Bounds from concavity in the Kondo lattice model on the comb at n = 1

Spin-½ electrons move on an infinite one-dimensional lattice with sites A and B in each cell. Each site i also has a localized spin ½, labelled i′. Each cell's bonds, with the far end's cell offset in brackets, are of two types:
  α (backbone): A–A(1), with t = 1
  β (teeth): A–B, with t = 2
Coordination numbers are 3 for A, and 1 for B.

  H = −Σ_bonds t T_ij + Σ_sites J_K S_i·S_i′,

with T_ij = Σ_σ (c†_iσ c_jσ + h.c.) and S_i the spin at i. Here J_K = 0.5. There is n = 1 electron per site, and e is the ground-state energy per site. What do energy bounds at other values of J_K prove about w = ⟨∂H/∂J_K⟩ per site, in any ground state at J_K = 0.5?

Bounds on e and w are rounded outwards (lower ones down, upper ones up). Gaps come from the printed numbers.

Here w = 0.5⟨S_i·S_i′ on A⟩ + 0.5⟨S_i·S_i′ on B⟩, averaged over equivalent terms. The ground state at J_K = 0.5 is a trial state at any other J_K, so e(J_K) ≤ e(0.5) + (J_K − 0.5)w. A lower bound at a larger J_K therefore limits w from below, and one at a smaller J_K from above.

Lower bounds come from Anderson's argument. In a symmetry-averaged state equivalent terms have equal means, so one cell of H has the same mean as any cluster operator h with the same total coefficient for each type of term. That mean is at least the lowest level of h over all particle numbers. The coefficients are optimized on the sites A0 B0 A1, and then on A0 B0 A1 B1 A2, there with T_ij and S_i·S_j allowed on further pairs, in 11 s a point. Sites are named by position, so B1 is site B of cell 1. Upper bounds are from matrix-product states of bond dimension up to 56. The gap between the two is given relative to the energy that the upper bound gains over uncorrelated sites, filled at random so as to minimize just the on-site terms.

At J_K = 0.5, with sites numbered from 1 as listed, the coefficients on three sites round to
  h = −T_13 − 2 T_12 + 0.5 S_1·S_1′ + 0.5 S_2·S_2′.
With 0, 1, 2, … electrons the lowest levels are about 0.00, −2.47, −4.50, −4.567, −4.50, −2.47, 0.00. The proved minimum gives e ≥ −4.5672/2 = −2.2836.

At J_K = 1, the coefficients on three sites round to
  h = −T_13 − 2 T_12 + S_1·S_1′ + S_2·S_2′.
The levels are about 0.00, −2.73, −4.58, −4.709, −4.58, −2.73, 0.00. The proved minimum gives e ≥ −4.7087/2 ≥ −2.3544.

The table's other lower bounds, including all those on 5 sites, come from separate certificates that are not shown. Unless stated otherwise, what follows uses the better lower bound in each row.
J_K | lower bound, 3 sites | lower bound, 5 sites | upper bound | uncorrelated sites | gap
0 | −2.2361 | −2.1214 | – | – | –
0.125 | −2.2461 | −2.1227 | – | – | –
0.25 | −2.2573 | −2.1254 | −2.1226 | −0.1875 | 0.14%
0.375 | −2.2698 | −2.1299 | – | – | –
0.5 | −2.2836 | −2.1361 | −2.1324 | −0.3750 | 0.21%
0.75 | −2.3157 | −2.1550 | – | – | –
1 | −2.3544 | −2.1837 | −2.1781 | −0.7500 | 0.39%
1.5 | −2.4552 | −2.2770 | – | – | –
2 | −2.5942 | −2.4246 | – | – | –

The chords from J_K = 0.5 are:
  to 0: w ≤ (−2.1324 + 2.1214)/0.5 ≤ −0.022
  to 0.125: w ≤ (−2.1324 + 2.1227)/0.375 ≤ −0.025
  to 0.25: w ≤ (−2.1324 + 2.1254)/0.25 ≤ −0.028
  to 0.375: w ≤ (−2.1324 + 2.1299)/0.125 ≤ −0.020
  to 0.75: w ≥ (−2.1550 + 2.1324)/0.25 ≥ −0.091
  to 1: w ≥ (−2.1837 + 2.1324)/0.5 ≥ −0.103
  to 1.5: w ≥ (−2.2770 + 2.1324) ≥ −0.145
  to 2: w ≥ (−2.4246 + 2.1324)/1.5 ≥ −0.195
So −0.091 ≤ w ≤ −0.028, from J_K = 0.75 and 0.25. The trial state has −0.054 (uncertified). With three sites the range is −0.308 to 0.208. The short chord to 0.375 is not the best, and over so small a step the gap 0.0037 amounts to 0.030 in w.

At J_K = 0.25 the best chords go to 0.5 and 0: w ≥ (−2.1361 + 2.1226)/0.25 ≥ −0.054 and w ≤ (−2.1226 + 2.1214)/0.25 ≤ −0.004, against −0.025 in the trial state.
At J_K = 1 the best chords go to 1.5 and 0.75: w ≥ (−2.2770 + 2.1781)/0.5 ≥ −0.198 and w ≤ (−2.1781 + 2.1550)/0.25 ≤ −0.092, against −0.133 in the trial state.
Thus w falls by at least 0.038 from J_K = 0.25 to 1. Concavity also fills in the table: e(0.625) is at least the average of −2.1361 and −2.1550, so at least −2.1456, and at most −2.1324 + 0.125 × (−0.028) ≤ −2.1359.